Completing the square for BeHe₂H₂⁹⁺ as a piece of the body-centred cubic lattice

Nuclei 1–5, of charges 1, 2, 4, 2, 1, are fixed at (0,0,1), (1,1,0), (1,1,2), (1,1,4) and (2,2,3), in units of 1/√3. An electron in ℝ³, at distances r₁, …, r₅ from them, has H = −½Δ − 1/r₁ − 2/r₂ − 4/r₃ − 2/r₄ − 1/r₅ in atomic units. We bound its ground energy E from below by an inequality that holds point by point.

Bounds are rounded outwards (lower ones down, upper ones up). Gaps, and the percentages of them closed, come from the printed numbers.

For any real vector field F, ‖∇ψ + Fψ‖² ≥ 0 shows that E is at least the infimum of W = V + ½div F − ½|F|², V being H's potential. With unit vectors uᵢ pointing away from the nuclei, div uᵢ = 2/rᵢ. So F = u₁ + 2u₂ + 4u₃ + 2u₄ + u₅ cancels V exactly, but reaches |F| = 10 far away and proves only E ≥ −50.

The point group C₂h makes the sites within {1,5} and {2,4} equivalent. The distances are
site | to 1 | to 2 | to 3 | to 4 | to 5
1 | 0 | 1 | 1 | 1.91 | 2
2 | 1 | 0 | 1.15 | 2.31 | 1.91
3 | 1 | 1.15 | 0 | 1.15 | 1

Keep those cusps but let F = Σ fᵢuᵢ weaken with tᵢ = rᵢ/(rᵢ + 1.2). Then V + ½div F = Σ [(fᵢ − Zᵢ)/rᵢ + ½uᵢ·∇fᵢ], Zᵢ being the charges. Tuning the coefficients, and then searching among round ones nearby, gives
f₁ = 1 − 5.5t₁ − 6.5t₁² + 1.5t₁t₂ + 4t₁t₃ + 2t₁t₄ − t₁t₅,
f₂ = 2 − 6.5t₂ − 10t₂² − 0.5t₂t₁ + 1.5t₂t₃ − t₂t₅,
f₃ = 4 − 0.5t₃ + 9t₃² + 7t₃(t₁+t₅) + 8t₃(t₂+t₄),
and the others by symmetry. Far away every t is 1, so Σ fᵢ = 2×(−4.5) + 2×(−14.5) + 42.5 = 4.5 and W = −10.125. At some nearer points, in floating point, with W from the two rounded columns before it:
point | all tᵢ | all fᵢ | V + ½div F | ½F² | W
midway 1–2 | 0.29 0.29 0.44 0.63 0.61 | −0.34 −0.80 11.65 −6.06 −2.95 | −8.442 | 4.512 | −12.954
midway 1–3 | 0.29 0.44 0.29 0.56 0.56 | −0.47 −2.97 8.73 −4.77 −2.62 | −7.079 | 5.777 | −12.856
midway 2–3 | 0.40 0.32 0.32 0.59 0.54 | −1.31 −1.25 9.32 −5.44 −2.56 | −8.115 | 4.617 | −12.732
midway 1–4 | 0.44 0.56 0.29 0.44 0.51 | −1.66 −4.86 8.95 −2.97 −2.23 | −5.950 | 7.681 | −13.631
1.2 beyond 1, seen from the centroid | 0.50 0.60 0.65 0.72 0.73 | −1.28 −5.50 19.81 −7.69 −3.27 | −3.532 | 5.465 | −8.997
At a nucleus W stays finite, but can depend on the direction of approach: −11.28 ± 2.18 at 1, −12.47 ± 0.98 at 2 and −13.74 at 3. The lowest value that a search finds is −13.763, at the distances 1.0, 1.2, 0.19, 1.2, 1.0 from the nuclei. Points prove nothing between them, so interval arithmetic covers space, up to symmetry, with about 1000000 boxes, and proves W ≥ −13.77 in all of them and beyond. Hence E ≥ −13.77.

W is concave in the coefficients, so tuning them is a convex problem. The proved floors below come from unrounded coefficients, tuned with a penalty on their size and a margin far away to spare boxes; the last column is the optimum without those, on sample points and uncertified. If ten million boxes give no proof, the penalty is raised, and the table counts only the last try. Gaps are measured from the top of −13.516 ≤ E ≤ −13.420, which 14 Sturmian shells give in 2.0 s.
terms in fᵢ | coefficients | E ≥ | gap/(−E) | boxes | time | optimum
tᵢ | 3 | −16.5 | 23% | 4000 | 0.6 s | −16.4
up to tᵢ² | 6 | −15.6 | 16% | 10000 | 0.5 s | −15.5
up to tᵢ⁴ | 12 | −14.06 | 4.8% | 1000000 | 4.0 s | −13.68
up to tᵢ², tᵢtⱼ | 16 | −13.65 | 1.7% | 7000000 | 42 s | −13.64
up to tᵢ³, tᵢtⱼ | 19 | −13.65 | 1.7% | 4000000 | 21 s | −13.60
up to tᵢ⁴, tᵢtⱼ, tᵢ²tⱼ, tᵢtⱼ² | 42 | −13.53 | 0.82% | 5000000 | 33 s | −13.49
Row 5's own tuning proved only −13.66, so it shows the floor of an earlier field in its family.

From the optimum −15.5, two more powers of tᵢ close 88% of the gap, and the products tᵢtⱼ instead close 89%. Leaving out one product and its symmetric partners widens the fourth row's optimal gap by under a fifth for t₁t₂ (1 apart), t₁t₃ (1 apart), t₁t₄ (1.91 apart), t₁t₅ (2 apart), t₂t₃ (1.15 apart) or t₂t₄ (2.31 apart).